Building a superpotential for a shifted logarithmic potential in four dimensions, one function at a time

In the continuum in four dimensions, H = −∇² + V(r) (ħ = 1, mass ½), with V(r) = 0.5 ln(1 + r). Bound the lowest level E with ℓ = 0 and with ℓ = 2 by factorizing H. Errors are relative to the kinetic energy.

Bounds are rounded outwards (lower ones down, upper ones up). Errors come from the printed numbers, unless stated otherwise.

For ℓ = 0 and any φ(r), let A = d/dr − 3/(2r) + φ. On reduced radial functions H = A†A + L, where L = V + φ′ + 3φ/r − φ², so E ≥ inf L (Barta), as A†A ≥ 0. If the solution of Au = 0 has a finite norm and energy, it gives the upper bound ⟨L⟩. Maximizing inf L is a convex problem. Of 27 candidate terms, each step adds the one that does best and can be rounded and proved in interval arithmetic, with near ties going to the shorter formula. A few of the others, picked by rank, are compared with it, using unrounded and uncertified optima. The tables give each step's bounds, L at a few radii, and the time to round and prove the lower bound. Errors are measured from the middle of the node count's interval.

1. Alone, r/√(4 + r²) leaves an error of 18%. Using r e^(−0.2r) instead would make it about the same, and using a constant instead would make it 1.8 times as large. With φ = 0.5r/√(4 + r²), L = 0.5 ln(1 + r) + 2/√(4 + r²) − 0.25r²/(4 + r²) − 0.5r²/(4 + r²)^(3/2) ≥ 0.962, tightest at r ≈ 4.0. Here u = r^(3/2) exp(−0.5√(4 + r²)).
2. Adding r e^(−0.04r²) removes 40% of the error. That gain would be 47% as large with r/√(100 + r²), under 1% with 1/√r and under 1% with a constant. With φ = 0.68r/√(4 + r²) − 0.074r e^(−0.04r²), L = 0.5 ln(1 + r) + 2.72/√(4 + r²) − 0.296e^(−0.04r²) + 0.00592r²e^(−0.04r²) − 0.4624r²/(4 + r²) + 0.10064r²e^(−0.04r²)/√(4 + r²) − 0.005476r²e^(−0.08r²) − 0.68r²/(4 + r²)^(3/2) ≥ 0.976, tightest at r ≈ 3.4 and 9.0. Here u = r^(3/2) exp(−0.68√(4 + r²) − 0.925e^(−0.04r²)).
3. Adding r e^(−0.2r) removes 73% of the error. That gain would be 47% as large with r e^(−0.01r²), under 1% with 1/√r and under 1% with a constant. With φ = −0.2r/√(4 + r²) − 0.12r e^(−0.04r²) + 0.4793r e^(−0.2r), φ′ = −0.8/(4 + r²)^(3/2) + 0.0048(2r² − 25)e^(−0.04r²) + 0.09586(5 − r)e^(−0.2r) and L ≥ 0.9911, tightest at r ≈ 2.8 and 6.2.

A validated node count gives 0.99679 < E < 0.99680, with a kinetic energy near 0.196.
step | lower | error | upper | error | L(0.9) | L(2.5) | L(4) | L(6.1) | L(10) | time
1 | 0.962 | 18% | 1.0001 | 1.7% | 1.152 | 1.003 | 0.962 | 0.996 | 1.108 | 30 ms
2 | 0.976 | 11% | 0.9979 | 0.56% | 1.181 | 0.995 | 0.981 | 0.995 | 0.980 | 50 ms
3 | 0.9911 | 2.9% | u ∉ L² | – | 1.0135 | 0.9914 | 0.9942 | 0.9913 | 1.0925 | 70 ms

Refitting without one term multiplies the final unrounded error by 1.3 (r/√(4 + r²)), 6.1 (r e^(−0.04r²)) and 3.8 (r e^(−0.2r)). At step 3 the dual optimum (uncertified), the lowest-energy distribution that these terms can't rule out, puts probabilities 0.523 and 0.477 at r ≈ 2.76 and 5.91. Its ⟨r⟩ ≈ 4.26 and ⟨V⟩ ≈ 0.807 compare with the true 4.25 and 0.800.

For ℓ = 2, L = V + φ′ + 7φ/r − φ².

1. Alone, r/√(4 + r²) leaves an error of 11%. Using a constant instead would make it 1.2 times as large, and using 1/(20 + r) instead would make it 1.9 times as large. With φ = 0.5r/√(4 + r²), L = 0.5 ln(1 + r) + 4/√(4 + r²) − 0.25r²/(4 + r²) − 0.5r²/(4 + r²)^(3/2) ≥ 1.291, tightest at r ≈ 7.9. Here u = r^(7/2) exp(−0.5√(4 + r²)).
2. Adding r/√(400 + r²) removes 88% of the error. That gain would be 96% as large with r/(25 + r²). With φ = 0.272r/√(4 + r²) + 0.568r/√(400 + r²), L = 0.5 ln(1 + r) + 2.176/√(4 + r²) + 4.544/√(400 + r²) − 0.073984r²/(4 + r²) − 0.308992r²/√(1600 + 404r² + r⁴) − 0.272r²/(4 + r²)^(3/2) − 0.322624r²/(400 + r²) − 0.568r²/(400 + r²)^(3/2) ≥ 1.3132, tightest at r ≈ 8.1 and 15. Here u = r^(7/2) exp(−0.568√(400 + r²) − 0.272√(4 + r²)).
3. Adding r e^(−0.04r²) removes 48% of the error. That gain would be 43% as large with e^(−0.5r). With φ = 0.314r/√(4 + r²) + 0.462r/√(400 + r²) − 0.0157r e^(−0.04r²), φ′ = 1.256/(4 + r²)^(3/2) + 184.8/(400 + r²)^(3/2) + 0.000628(2r² − 25)e^(−0.04r²) and L ≥ 1.3146, tightest at r ≈ 5.5 and 9.0.

A validated node count gives 1.3161436 < E < 1.3161437, with a kinetic energy near 0.221.
step | lower | error | upper | error | L(3) | L(5.8) | L(8.1) | L(11) | L(20) | time
1 | 1.291 | 11% | 1.3203 | 1.9% | 1.533 | 1.314 | 1.291 | 1.315 | 1.449 | 20 ms
2 | 1.3132 | 1.3% | 1.31630 | 0.071% | 1.3720 | 1.3171 | 1.3133 | 1.3138 | 1.3158 | 70 ms
3 | 1.3146 | 0.70% | 1.316181 | 0.017% | 1.3439 | 1.3148 | 1.3149 | 1.3163 | 1.3458 | 80 ms

These factorizations alone put the excitation energy between 0.3167 and 0.3251.